Gap of a frustration-free condensate with 4 modes

N bosons with annihilators a, b, c, d have the Hamiltonian H/N, where H = B₁†B₁ + B₂†B₂ + B₃†B₃ + B₄†B₄ and
B₁ = a² − c²
B₂ = ab − bc
B₃ = ac − bd
B₄ = bc − d²
Bound the least nonzero level Δ as N → ∞.

All bounds are rounded outwards (lower ones down, upper ones up). The percentage width comes from the printed bounds.

H is a sum of positive terms hᵢⱼ, one for each pair of particles. On monomials in the creation operators it acts by differentiation, and is an integer matrix. Two particles: H = [[2,−2], [−2,2]] on a²,c²; H = [[1,−1,0], [−1,2,−2], [0,−1,2]] on ab,bc,d²; H = [[1,−1], [−1,1]] on ac,bd; and H = 0 on any other pair. So a pair term has norm 4.

Upper bounds. A condensate φ on which every B vanishes has zero energy. Move one boson to an eigenvector of the weighted sum of ∇B∇Bᵀ/|φ|². That state is an eigenstate of H/N up to an error of order 1/√N, so each nonzero eigenvalue x is at least Δ. For example, by amplitudes a:b:c:d,
0:1:0:0 has [[1,0,−1,0], [0,0,0,0], [−1,0,2,0], [0,0,0,1]], x(x − 1)(x² − 3x + 1) = 0, so Δ ≤ (3 − √5)/2 ≤ 0.3820.
1:1:1:1 has [[6,−1,−4,−1], [−1,2,0,−1], [−4,0,7,−3], [−1,−1,−3,5]]/4, x(16x³ − 80x² + 115x − 45) = 0, so Δ ≤ 0.6392.

Lower bounds. H² sums products of pair terms that coincide (≥ 0), share one particle (T) or are disjoint (R ≥ 0). If T + tR ≥ κH for n particles and some fixed t, averaging over the n-subsets of N particles gives T + tR(n − 3)/(N − 3) ≥ κH(N − 2)/(n − 2). For large N the left side is at most H², so Δ ≥ κ/(n − 2). For n = 3, κ is the least generalized eigenvalue away from the zero mode. On the classes of connected states on which H acts:
a³,a²c,abd,ac²,bcd,c³,d³: H = [[6,0,0,−2,0,0,0], [0,4,−1,0,0,−6,0], [0,−2,2,0,−1,0,0], [−6,0,0,4,−1,0,0], [0,0,−1,−2,3,0,−6], [0,−2,0,0,0,6,0], [0,0,0,0,−1,0,6]], T = [[24,0,0,−12,2,0,0], [0,18,−4,0,1,−36,0], [0,−8,3,2,−2,12,0], [−36,0,1,18,−5,0,6], [12,2,−2,−10,9,0,−30], [0,−12,2,0,0,24,0], [0,0,0,2,−5,0,24]], (κ − 4)(κ⁵ − 10κ⁴ + 22κ³ + 23κ² − 39κ − 4) = 0, κ = −1.340
a²b,abc,ad²,b²d,bc²,cd²: H = [[4,−1,0,0,−2,0], [−2,4,−2,−2,−2,0], [0,−1,2,0,0,0], [0,−1,0,2,0,0], [−2,−1,0,0,6,−2], [0,0,0,0,−2,2]], T = [[10,−3,0,2,−10,4], [−6,13,−4,−8,−10,2], [0,−2,0,2,2,0], [2,−4,2,2,2,0], [−10,−5,2,2,24,−8], [4,1,0,0,−8,2]], 3κ⁵ − 20κ⁴ + 22κ³ + 39κ² − 5κ − 9 = 0, κ = −0.7753
a²d,c²d: H = [[2,−2], [−2,2]], T = [[0,0], [0,0]], κ = 0
ab²,acd,b²c,bd²: H = [[2,0,−2,0], [0,1,0,−2], [−2,0,4,−2], [0,−1,−2,4]], T = [[4,0,−6,2], [0,1,4,−6], [−6,2,10,−8], [2,−3,−8,12]], κ³ − 4κ² + 7 = 0, κ = −1.164
That proves nothing.

Lower bounds on Δ as n grows. Knabe's version uses only the n-particle gap ε and the pair term's norm, and the other columns are κ/(n − 2):
n | largest matrix | gap ε of H ≥ | Knabe (ε − 4)/(n − 2) | t = 0 | t = 1 | t = 100 | seconds
3 | 7 | 0.7748 | none | fails (≈ −1.3) | fails (≈ −1.3) | fails (≈ −1.3) | 0.01
4 | 13 | 0.807 | none | fails (≈ −1.1) | fails (≈ −0.67) | fails (≈ −0.26) | 0.02
5 | 20 | 1.171 | none | fails (≈ −0.57) | fails (≈ −0.28) | 0.156 | 0.02
7 | 42 | 1.882 | none | fails (≈ −0.23) | fails (≈ −0.019) | 0.352 | 0.03
10 | 98 | 3.049 | none | fails (≈ −0.061) | 0.140 | 0.3772 | 0.1
15 | 275 | 4.983 | 0.0756 | 0.0479 | 0.238 | 0.3794 | 1

So 0.3794 ≤ Δ ≤ 0.3820, a width of 0.68% of the upper bound. A worst state (uncertified) at n = 15, t = 100 has mean composition 5:93:2:≈0%, against 0:100:0:0% for the best condensate above.